Bazley's matrices for the lowest Dᵉ state of two particles of masses 5 and 1 around a charge 2

In the continuum, with a fixed nucleus, in units of 1/2 bohr and 4 hartree,
H = p₁²/10 + p₂²/2 − 1/r₁ − 1/r₂ + 1/(2r₁₂).
Bound E, the bottom of the spectrum with L = 2 and even parity.

Final and intermediate bounds are rounded outwards (lower ones down, upper ones up), with their coefficients rounded in the safe direction. Gaps come from the printed bounds.

1. No repulsion. The lowest Dᵉ levels Eₖ are −23/9 (1s3d), −81/32 (1s4d), −63/25 (1s5d) and −181/72 (1s6d), with the continuum at −5/2, so E ≥ −2.55556. The radial functions, before normalizing, are
1s of particle 1: e^(−5r); 3d of particle 2: r²e^(−r/3); 4d of particle 2: (12r² − r³)e^(−r/4); 5d of particle 2: (525r² − 70r³ + 2r⁴)e^(−r/5).

2. The matrix B of r₁₂. With x < y the two radii, r₁₂'s Legendre series contains (x²/(3y) + y)P₀. Call the radial integrals Dₖ. For example, particle 1's 1s cloud, spherically averaged, lies at a mean distance r + 1/(25r) − (1/(25r) + 0.1)e^(−10r) from a point at radius r.
B₁₁ = D₀ ≈ 10.5044
B₁₂ = D₀ ≈ −3.38226
B₂₂ = D₀ ≈ 21.0025
B₁₃ = D₀ ≈ −1.32684
B₂₃ = D₀ ≈ −6.17478
B₃₃ = D₀ ≈ 34.5016

3. Projecting the repulsion. On any span of these states, 1/(2r₁₂) ≥ B⁻¹/2 by Cauchy–Schwarz, while states outside it keep at least the next bare level. With 1s3d alone, B₁₁ ≤ 10.505 gives E ≥ min(−23/9 + 1/(2·10.505), −81/32) = −2.53125.
For more states, let M = 2B + diag(1/(Eₖ − e)). By Sylvester's law of inertia, the projected operator has as many levels below e as there are Eₖ < e, less the number of M's negative pivots. Each M below comes from the rounded B, and its pivots have the same signs with the exact B.
With 1s4d added, at e = −2.52, above two bare levels, M ≈ [−7.1162, −6.76452; −6.76452, −46.8839] has pivots −7.12, −40.5. So E ≥ −2.52, where the unprojected 1s5d stops it.
With 1s5d added, at e = −2.51392, above three bare levels, M ≈ [−3.0091, −6.76452, −2.65368; −6.76452, −15.6984, −12.34956; −2.65368, −12.34956, −95.4705] has pivots −3.01, −0.49, −10.2. So E ≥ −2.51392.

4. A trial state. Couple the orbitals e^(−24r) (s) and r²e^(−r) (d), which have ⟨p²⟩ = 576 and 1, and ⟨1/r⟩ = 24 and 1/3.
The first has the potential 1/r − (1/r + 24)e^(−48r), which over the second's radial density (8r⁶/45)e^(−2r) gives F⁰ ≈ 1/3 − 0.0000000014 − 0.0000000039 ≈ 0.333333.
Multiplying the exponents by t gives ⟨H⟩ ≤ 58.1t² − 24.16666t, whose minimum at t ≈ 0.2080 proves E ≤ −2.51302.

Result: −2.51392 ≤ E ≤ −2.51302. Relative to the trial energy's rise above step 1, 0.04254, the gaps are 42.9% (one state), 16.4% (two states) and 2.1% (three states). Removing the outer particle within this sector takes between 0.0520 and 0.0557 hartrees.

Second case. With a fixed nucleus, in units of 1/3 bohr and 9 hartree,
H = p₁²/10 + p₂²/2 − 1/r₁ − 1/r₂ + 1/(3r₁₂).

1. No repulsion. As in the last case.

2. The matrix B of r₁₂. As in the last case.

3. Projecting the repulsion. On any span of these states, 1/(3r₁₂) ≥ B⁻¹/3 by Cauchy–Schwarz, while states outside it keep at least the next bare level. With 1s3d alone, B₁₁ ≤ 10.505 gives E ≥ min(−23/9 + 1/(3·10.505), −81/32) = −2.53125.
For more states, let M = 3B + diag(1/(Eₖ − e)).
With 1s4d added, at e = −2.52490, above two bare levels, M ≈ [−1.1073, −10.14678; −10.14678, −94.4728] has pivots −1.11, −1.49. So E ≥ −2.52490.
With 1s5d added, at e = −2.52489, above two bare levels, M ≈ [−1.0967, −10.14678, −3.98052; −10.14678, −94.2252, −18.52434; −3.98052, −18.52434, 308.0038] has pivots −1.10, −0.35, 1290. So E ≥ −2.52489.
Likewise, at e = −2.51401, above three bare levels, M ≈ [7.4432, −10.14678, −3.98052; −10.14678, 5.0029, −18.52434; −3.98052, −18.52434, −63.4401] has pivots 7.44, −8.83, −0.60, so the second Dᵉ level is at least −2.51401.

4. A trial state. Couple the orbitals e^(−22r) (s) and r²e^(−r) (d), which have ⟨p²⟩ = 484 and 1, and ⟨1/r⟩ = 22 and 1/3.
The first has the potential 1/r − (1/r + 22)e^(−44r), which over the second's radial density (8r⁶/45)e^(−2r) gives F⁰ ≈ 1/3 − 0.0000000023 − 0.0000000065 ≈ 0.333333.
Multiplying the exponents by t gives ⟨H⟩ ≤ 48.9t² − 22.22222t, whose minimum at t ≈ 0.2272 proves E ≤ −2.52467.

Result: −2.52489 ≤ E ≤ −2.52467. Relative to the trial energy's rise above step 1, 0.03089, the gaps are 21.3% (one state), 0.74% (two states) and 0.71% (three states). Removing the outer particle within this sector takes between 0.2220 and 0.2241 hartrees.

Third case. With a fixed nucleus, in units of 1/4 bohr and 16 hartree,
H = p₁²/10 + p₂²/2 − 1/r₁ − 1/r₂ + 1/(4r₁₂).

1. No repulsion. As in the last case.

2. The matrix B of r₁₂. As in the last case.

3. Projecting the repulsion. On any span of these states, 1/(4r₁₂) ≥ B⁻¹/4 by Cauchy–Schwarz, while states outside it keep at least the next bare level. With 1s3d alone, B₁₁ ≤ 10.505 gives E ≥ min(−23/9 + 1/(4·10.505), −81/32) ≥ −2.53176.
For more states, let M = 4B + diag(1/(Eₖ − e)).
With 1s4d added, at e = −2.53172, above one bare level, M ≈ [0.0635, −13.52904; −13.52904, 2211.6696] has pivots 0.064, −671. So E ≥ −2.53172.
With 1s5d added, at e = −2.53165, above one bare level, M ≈ [0.1863, −13.52904, −5.30736; −13.52904, 2584.0100, −24.69912; −5.30736, −24.69912, 223.8433] has pivots 0.19, 1602, −32.4. So E ≥ −2.53165.
Likewise, at e = −2.51788, above three bare levels, M ≈ [15.4752, −13.52904, −5.30736; −13.52904, 9.2157, −24.69912; −5.30736, −24.69912, −333.6917] has pivots 15.5, −2.61, −5.96, so the second Dᵉ level is at least −2.51788.

4. A trial state. Couple the orbitals e^(−20r) (s) and r²e^(−r) (d), which have ⟨p²⟩ = 400 and 1, and ⟨1/r⟩ = 20 and 1/3.
The first has the potential 1/r − (1/r + 20)e^(−40r), which over the second's radial density (8r⁶/45)e^(−2r) gives F⁰ ≈ 1/3 − 0.0000000039 − 0.000000011 ≈ 0.333333.
Multiplying the exponents by t gives ⟨H⟩ ≤ 40.5t² − 20.25000t, whose minimum at t ≈ 0.2500 proves E ≤ −2.53125.

Result: −2.53165 ≤ E ≤ −2.53125. Relative to the trial energy's rise above step 1, 0.02431, the gaps are 2.1% (one state), 1.9% (two states) and 1.6% (three states). Removing the outer particle within this sector takes between 0.5 and 0.5064 hartrees.